Bounds on the lowest ²B₂ and ⁴B₂ levels of He₂H₂³⁺ (R × 3R/2 rectangle, R = 1.5 bohr)

Three electrons move in the continuum around fixed nuclei: He(1), He(2), H(1) and H(2) go round a rectangle, whose side He(1)–He(2) is R and whose side He(2)–H(1) is 3R/2, where R = 1.5. In atomic units Ĥ = h₁ + h₂ + h₃ + 1/r₁₂ + 1/r₁₃ + 1/r₂₃, with h = −∇²/2 − 2/r_He(1) − 2/r_He(2) − 1/r_H(1) − 1/r_H(2). Energies omit the nuclear repulsion, 1/1.5 + 4/1.5 + 2·2/2.25 + 2·2/2.704 ≈ 6.590. The point group is C2v, with He(1) at (0, −0.75, −0.75), He(2) at (0, 0.75, −0.75), H(1) at (0, 0.75, 1.50) and H(2) at (0, −0.75, 1.50). In each of the sectors ²B₂ (transforming like y) and ⁴B₂, the levels are E₀ ≤ E₁ ≤ …, with each multiplet counted once. Enclose E₀.

Bounds are rounded outwards (lower ones and ρ down, upper ones up). Percentage gaps come from the printed numbers.

The simplest bound unites the centres. With the hydrogen-like g_A = −∇²/2 − 6/r_A, h = (1/3)g_He(1) + (1/3)g_He(2) + (1/6)g_H(1) + (1/6)g_H(2), so dropping the repulsion and filling each g's shells gives at least −40.5 for doublets (1s² 2s) and −27 for quartets (1s 2s 2p). The states of h below −0.86 are counted by the eigenvalues above 1 of its Birman–Schwinger kernel. Expanding that in 2024 Sturmians, with a bound on the rest, shows that eigenvalue number 29 is at most 0.97, so there are only 28: 12×a₁ + 7×b₂ + 6×b₁ + 3×a₂. Gaussian orbitals |i⟩ approximate those, and 2×b₁ + 3×b₂ + 3×a₁ + a₂ more allow for correlation. Bounds on their residuals prove h ≥ Σ eᵢ|i⟩⟨i| − 0.86(1 − P), where P projects on all 37. These are the main ones used below, with their radius about the centre of charge, their mean inverse distance from each kind of centre (which shows where they sit) and their e:

orbital | √⟨r²⟩ | ⟨1/r_He(1)⟩ | ⟨1/r_H(1)⟩ | e
1a₁ | 1.19 | 1.37 | 0.43 | −4.485
1b₂ | 1.36 | 1.43 | 0.41 | −3.621
2a₁ | 1.66 | 0.54 | 0.95 | −2.959
1b₁ | 1.76 | 0.66 | 0.43 | −2.343
2b₂ | 2.0 | 0.49 | 0.82 | −2.147
3a₁ | 2.1 | 0.62 | 0.53 | −2.090
4a₁ | 2.3 | 0.57 | 0.43 | −1.880
5a₁ | 2.3 | 0.61 | 0.41 | −1.718
1a₂ | 2.4 | 0.51 | 0.38 | −1.613
3b₂ | 2.9 | 0.51 | 0.32 | −1.551

Without repulsion a configuration has its bare energy, the sum of its e. Bazley's projection restores part of the repulsion: by Cauchy–Schwarz, 1/r₁₂ is at least the operator that is (Q r₁₂ Q)⁻¹ on a set Q of orbital pairs and 0 elsewhere. One use of it is to split Ĥ into pairs, as half the sum of hᵢ + hⱼ + 2/rᵢⱼ. Each term is then above −6.885 (³B₂) as a triplet and −7.288 (¹A₁) as a singlet. That gives (3/4)(−6.885 − 7.288) ≥ −10.630 for doublets, which have on average 3/2 pairs of each kind, and (3/2)(−6.885) ≥ −10.328 for quartets, whose three pairs are all triplets. With the three projected repulsions kept together, a state with an electron outside P is only known to lie above the other two electrons' bound plus that electron's −0.86. That is a ceiling on the bounds, at −8.065 − 0.86 = −8.925 for doublets and −7.482 − 0.86 = −8.342 for quartets. With all pairs in Q, the sectors with the lowest bounds are:

sector | lowest configuration | bare | configurations | E₀ ≥
²B₂ | (1a₁)² 1b₂ | −4.485 − 4.485 − 3.621 = −12.591 | 4340 | −10.215
²A₁ | (1a₁)² 2a₁ | −4.485 − 4.485 − 2.959 = −11.929 | 4460 | −10.085
²B₁ | (1a₁)² 1b₁ | −4.485 − 4.485 − 2.343 = −11.313 | 4096 | −9.327
²A₂ | (1a₁)² 1a₂ | −4.485 − 4.485 − 1.613 = −10.583 | 3976 | ceiling
⁴B₂ | 1a₁ 1b₂ 2a₁ | −4.485 − 3.621 − 2.959 = −11.065 | 1990 | −9.529
⁴A₁ | 1a₁ 1b₂ 2b₂ | −4.485 − 3.621 − 2.147 = −10.253 | 1960 | −8.807
⁴A₂ | 1a₁ 1b₂ 1b₁ | −4.485 − 3.621 − 2.343 = −10.449 | 1916 | −8.771
⁴B₁ | 1a₁ 2a₁ 1b₁ | −4.485 − 2.959 − 2.343 = −9.787 | 1904 | −8.347

The next bare energies in ²B₂ are (1a₁)² 2b₂ at −11.117, 1a₁ 1b₂ 2a₁ at −11.065 and (1a₁)² 3b₂ at −10.521. The next bare energies in ⁴B₂ are 1a₁ 1b₂ 3a₁ at −10.196, 1a₁ 1b₂ 4a₁ at −9.986 and 1a₁ 1b₂ 5a₁ at −9.824. With Q limited to pairs of the lowest orbitals (42 s in all), the ceiling and the first two levels' bounds are:

orbitals | ²B₂ ceiling | E₀ ≥ | E₁ ≥ | ⁴B₂ ceiling | E₀ ≥ | E₁ ≥
2 | −9.001 | −10.490 | −10.384 | −8.390 | −10.490 | −9.621
3 | −8.995 | −10.383 | −10.283 | −8.389 | −9.620 | −9.615
4 | −8.992 | −10.380 | −10.280 | −8.389 | −9.620 | −9.615
6 | −8.985 | −10.368 | −9.677 | −8.386 | −9.599 | −9.407
9 | −8.970 | −10.336 | −9.662 | −8.373 | −9.582 | −8.995
13 | −8.967 | −10.319 | −9.525 | −8.369 | −9.569 | −8.743
28 | −8.958 | −10.298 | −9.513 | −8.362 | −9.558 | −8.613
32 | −8.944 | −10.263 | −9.495 | −8.350 | −9.541 | −8.590
37 | −8.925 | −10.215 | −9.478 | −8.342 | −9.529 | −8.574

For a normalized ψ of K symmetrized correlated Gaussians, λ = ⟨Ĥ⟩ is an upper bound and r = (Ĥ − λ)ψ is the residual. If λ < ρ ≤ E₁, then (Ĥ − E₀)(Ĥ − ρ) ≥ 0, which gives Temple's E₀ ≥ λ − ‖r‖²/(ρ − λ). Even with half its kinetic energy, h is certified to stay above −7. So with T the electrons' kinetic energy and any s > 0, Ĥ + c ≥ (T + s)/2 for c = 21 + s/2. Dividing the product by Ĥ + c discounts the residual's short wavelengths, and gives the weighted bound E₀ ≥ λ − μ(ρ + c)/(ρ − λ) for a certified μ ≥ 2⟨r|(T + s)⁻¹|r⟩. Both norms are rounded up far enough to cover the rounding of λ.

²B₂ has ρ = −9.478, s = 5 and c = 23.5:

K | λ | ‖r‖² | μ | Temple's bound | weighted bound | seconds
2 | −9.864 | 11.1 | 0.297 | −38.7 | −20.653 | 0.2
4 | −9.978 | 8.64 | 0.172 | −27.3 | −14.802 | 0.5
8 | −10.053 | 6.65 | 0.0911 | −21.7 | −12.275 | 1.0
16 | −10.095 | 4.92 | 0.0398 | −18.07 | −11.000 | 2.7
32 | −10.111 | 2.87 | 0.0147 | −14.65 | −10.437 | 7.8
64 | −10.1179 | 1.79 | 0.00444 | −12.92 | −10.2152 | 27
128 | −10.1197 | 0.956 | 0.00125 | −11.61 | −10.1471 | 95

In the last row ρ − λ = 0.6417, so the weighted bound subtracts 0.00125·14.022/0.6417 ≤ 0.0274.

⁴B₂ has ρ = −8.574, s = 5 and c = 23.5:

K | λ | ‖r‖² | μ | Temple's bound | weighted bound | seconds
2 | −9.310 | 10.3 | 0.246 | −23.4 | −14.299 | 0.2
4 | −9.422 | 6.85 | 0.106 | −17.50 | −11.288 | 0.4
8 | −9.459 | 4.42 | 0.0530 | −14.46 | −10.353 | 1
16 | −9.491 | 3.76 | 0.0230 | −13.60 | −9.866 | 2.4
32 | −9.501 | 2.31 | 0.00880 | −12.00 | −9.643 | 7.2
64 | −9.5047 | 1.18 | 0.00258 | −10.78 | −9.5461 | 25
128 | −9.5057 | 0.607 | 0.000670 | −10.158 | −9.5165 | 93

In the last row ρ − λ = 0.9317, so the weighted bound subtracts 0.000670·14.926/0.9317 ≤ 0.0108.

Here are the lower bounds together. In brackets is each one's gap to the best upper bound, relative to the ionization energy (the ion's ground energy, from a separate trial function, less this level's upper bound: −8.024 + 10.119 = 2.095 for ²B₂) and the mean electron repulsion (1.480 for ⁴B₂).

method | ²B₂ | ⁴B₂
united centres | −40.5 (1450%) | −27 (1182%)
bare | −12.591 (118%) | −11.065 (105%)
pairs | −10.630 (24%) | −10.328 (56%)
Bazley, 37 orbitals | −10.215 (4.5%) | −9.529 (1.6%)
Temple | −11.61 (71%) | −10.158 (44%)
weighted | −10.1471 (1.3%) | −9.5165 (0.73%)
E₀ ∈ | [−10.1471, −10.1197] | [−9.5165, −9.5057]

⁴B₂ − ²B₂ is in [0.6032, 0.6414], and the first row whose bound on ⁴B₂ proves that order is "Bazley, 37 orbitals". Adding at least 6.590 for the centres puts ²B₂ above −3.558, at least 1.289 above separated ground-state He + He⁺ + H⁺ + H⁺ (at most −(2 − 5/16)² − 2 ≤ −4.847, by a screened 1s² trial function). Adding at least 6.590 for the centres puts ⁴B₂ above −2.927, at least 1.573 above separated ground-state He⁺ + He⁺ + H + H⁺ (−2 − 2 − 1/2 = −4.5). The lowest doublet is ²B₂, as the same methods give ²A₁ ≥ −10.085, ²B₁ ≥ −9.327 and at least −8.925 in every other sector. The lowest quartet is ⁴B₂, as the same methods give ⁴A₁ ≥ −8.807, ⁴A₂ ≥ −8.771 and ⁴B₁ ≥ −8.347. The last trial functions have these means, which are not bounds (Σ runs over the electrons or their pairs, and equivalent centres are averaged):

state | kinetic energy | r₁₂ | Σ1/rᵢⱼ | Σ1/r_He(1) | Σ1/r_H(1)
²B₂ | 5.279 | 1.71 | 2.220 | 3.739 | 1.331
⁴B₂ | 5.487 | 2.32 | 1.480 | 3.199 | 1.837